Kerr modes with frequency doubling on a graph of five sites and five bonds

The a are boson annihilation operators, with no limit on the numbers n = a†a. Enclose the lowest eigenvalue E₀ of
  (a) H = −2a₁†a₁ − 8a₂†a₂ − 8a₃†a₃ − 2a₅†a₅ + 2a₁†²a₁² + a₂†²a₂² + a₃†²a₃² + 3a₄†²a₄² + 2a₅†²a₅² − (2a₁² + 6a₂² + 6a₃² + 6a₄² + 6a₅² + a₂†²a₁ + a₃†²a₁ + 2a₄†²a₂ + 2a₄†²a₃ + 2a₅†²a₄ + h.c.)
  (b) H = −8a₂†a₂ − 8a₃†a₃ + 2a₅†a₅ + 3a₁†²a₁² + a₂†²a₂² + a₃†²a₃² + a₄†²a₄² + 3a₅†²a₅² − (4a₁² + 4a₂² + 4a₃² + 3a₄² + 3a₅² + 3a₂†²a₁ + 3a₃†²a₁ + a₄†²a₂ + a₄†²a₃ + a₅†²a₄ + h.c.)
  (c) H = 4a₁†a₁ + 4a₂†a₂ + 4a₃†a₃ + 4a₄†a₄ + 4a₅†a₅ + 2a₁†²a₁² + 2a₂†²a₂² + 2a₃†²a₃² + a₄†²a₄² + a₅†²a₅² − (12a₁² + 12a₂² + 12a₃² + 3a₄² + 3a₅² + 3a₂†²a₁ + 3a₃†²a₁ + 2a₄†²a₂ + 2a₄†²a₃ + a₅†²a₄ + h.c.)

Bounds are rounded outwards (lower ones down, upper ones up). Percentages come from the rounded numbers as printed.

(a) With |A|² = A†A, put each term that changes the n's into a square:
  (1/6)|6a₁ − a₂²|² = 6a₁†a₁ + (1/6)a₂†²a₂² − (a₂†²a₁ + h.c.)
  (1/6)|6a₁ − a₃²|² = 6a₁†a₁ + (1/6)a₃†²a₃² − (a₃†²a₁ + h.c.)
  |2a₂ − a₄²|² = 4a₂†a₂ + a₄†²a₄² − (2a₄†²a₂ + h.c.)
  |2a₃ − a₄²|² = 4a₃†a₃ + a₄†²a₄² − (2a₄†²a₃ + h.c.)
  (2/3)|3a₄ − a₅²|² = 6a₄†a₄ + (2/3)a₅†²a₅² − (2a₅†²a₄ + h.c.)
  (1/2)|−4 + a₁²|² = 8 + (1/2)a₁†²a₁² − (2a₁² + h.c.)
  (1/2)|−12 + a₂²|² = 72 + (1/2)a₂†²a₂² − (6a₂² + h.c.)
  (1/2)|−12 + a₃²|² = 72 + (1/2)a₃†²a₃² − (6a₃² + h.c.)
  (2/3)|−9 + a₄²|² = 54 + (2/3)a₄†²a₄² − (6a₄² + h.c.)
  (6/5)|−5 + a₅²|² = 30 + (6/5)a₅†²a₅² − (6a₅² + h.c.)
Since a†²a² = n(n − 1), what is left is −236 and a function of each whole number n:
  (3/2)n₁(n₁ − 1) − 14n₁ ≥ −40, at n₁ = 5
  (1/3)n₂(n₂ − 1) − 12n₂ ≥ −114, at n₂ = 18
  (1/3)n₃(n₃ − 1) − 12n₃ ≥ −114, at n₃ = 18
  (1/3)n₄(n₄ − 1) − 6n₄ ≥ −30, at n₄ = 9
  (2/15)n₅(n₅ − 1) − 2n₅ ≥ −128/15, at n₅ = 8
The squares are nonnegative, so adding all this gives E₀ ≥ −8138/15 ≥ −542.5334.

For an upper bound, take coherent states with α = (2.2, 3.8, 3.8, 2.8, 2.6), which replace each a and a† by its α. Then ⟨H⟩ = −2·4.84 − 8·14.44 − 8·14.44 − 2·6.76 + 2·23.4256 + 208.5136 + 208.5136 + 3·61.4656 + 2·45.6976 − 4·4.84 − 12·14.44 − 12·14.44 − 12·7.84 − 12·6.76 − 2·31.768 − 2·31.768 − 4·29.792 − 4·29.792 − 4·18.928 = −496.8096.

Hence −542.5334 ≤ E₀ ≤ −496.8096, a gap of 9.2% of the trial energy's depth below the vacuum (at 0).

(b) Take
  (1/2)|6a₁ − a₂²|² = 18a₁†a₁ + (1/2)a₂†²a₂² − (3a₂†²a₁ + h.c.)
  (1/2)|6a₁ − a₃²|² = 18a₁†a₁ + (1/2)a₃†²a₃² − (3a₃†²a₁ + h.c.)
  (1/3)|3a₂ − a₄²|² = 3a₂†a₂ + (1/3)a₄†²a₄² − (a₄†²a₂ + h.c.)
  (1/3)|3a₃ − a₄²|² = 3a₃†a₃ + (1/3)a₄†²a₄² − (a₄†²a₃ + h.c.)
  (1/6)|2a₄ − 3a₅²|² = (2/3)a₄†a₄ + (3/2)a₅†²a₅² − (a₅†²a₄ + h.c.)
  (4/7)|−7 + a₁²|² = 28 + (4/7)a₁†²a₁² − (4a₁² + h.c.)
  (1/3)|−12 + a₂²|² = 48 + (1/3)a₂†²a₂² − (4a₂² + h.c.)
  (1/3)|−12 + a₃²|² = 48 + (1/3)a₃†²a₃² − (4a₃² + h.c.)
  (3/10)|−10 + a₄²|² = 30 + (3/10)a₄†²a₄² − (3a₄² + h.c.)
  (3/2)|−2 + a₅²|² = 6 + (3/2)a₅†²a₅² − (3a₅² + h.c.)
What is left is −160 and
  (17/7)n₁(n₁ − 1) − 36n₁ ≥ −152, at n₁ = 8
  (1/6)n₂(n₂ − 1) − 11n₂ ≥ −187, at n₂ = 33
  (1/6)n₃(n₃ − 1) − 11n₃ ≥ −187, at n₃ = 33
  (1/30)n₄(n₄ − 1) − (2/3)n₄ ≥ −11/3, at n₄ = 10
  2n₅ ≥ 0, at n₅ = 0
So E₀ ≥ −2069/3 ≥ −689.6667.

For an upper bound, take coherent states with α = (2.8, 4.2, 4.2, 3.4, 1.4). Then ⟨H⟩ = −8·17.64 − 8·17.64 + 2·1.96 + 3·61.4656 + 311.1696 + 311.1696 + 133.6336 + 3·3.8416 − 8·7.84 − 8·17.64 − 8·17.64 − 6·11.56 − 6·1.96 − 6·49.392 − 6·49.392 − 2·48.552 − 2·48.552 − 2·6.664 = −552.7456.

Hence −689.6667 ≤ E₀ ≤ −552.7456, a gap of 25% of the trial energy's depth below the vacuum (at 0).

(c) Take
  (3/4)|4a₁ − a₂²|² = 12a₁†a₁ + (3/4)a₂†²a₂² − (3a₂†²a₁ + h.c.)
  (3/4)|4a₁ − a₃²|² = 12a₁†a₁ + (3/4)a₃†²a₃² − (3a₃†²a₁ + h.c.)
  (1/3)|6a₂ − a₄²|² = 12a₂†a₂ + (1/3)a₄†²a₄² − (2a₄†²a₂ + h.c.)
  (1/3)|6a₃ − a₄²|² = 12a₃†a₃ + (1/3)a₄†²a₄² − (2a₄†²a₃ + h.c.)
  (1/2)|2a₄ − a₅²|² = 2a₄†a₄ + (1/2)a₅†²a₅² − (a₅†²a₄ + h.c.)
  (12/11)|−11 + a₁²|² = 132 + (12/11)a₁†²a₁² − (12a₁² + h.c.)
  |−12 + a₂²|² = 144 + a₂†²a₂² − (12a₂² + h.c.)
  |−12 + a₃²|² = 144 + a₃†²a₃² − (12a₃² + h.c.)
  (1/3)|−9 + a₄²|² = 27 + (1/3)a₄†²a₄² − (3a₄² + h.c.)
  (1/2)|−6 + a₅²|² = 18 + (1/2)a₅†²a₅² − (3a₅² + h.c.)
What is left is −465 and
  (10/11)n₁(n₁ − 1) − 20n₁ ≥ −120, at n₁ = 11
  (1/4)n₂(n₂ − 1) − 8n₂ ≥ −68, at n₂ = 16
  (1/4)n₃(n₃ − 1) − 8n₃ ≥ −68, at n₃ = 16
  2n₄ ≥ 0, at n₄ = 0
  4n₅ ≥ 0, at n₅ = 0
So E₀ ≥ −721.

For an upper bound, take coherent states with α = (3.5, 3.5, 3.5, 4, 2). Then ⟨H⟩ = 4·12.25 + 4·12.25 + 4·12.25 + 4·16 + 4·4 + 2·150.0625 + 2·150.0625 + 2·150.0625 + 256 + 16 − 24·12.25 − 24·12.25 − 24·12.25 − 6·16 − 6·4 − 6·42.875 − 6·42.875 − 4·56 − 4·56 − 2·16 = −597.125.

Hence −721 ≤ E₀ ≤ −597.125, a gap of 21% of the trial energy's depth below the vacuum (at 0).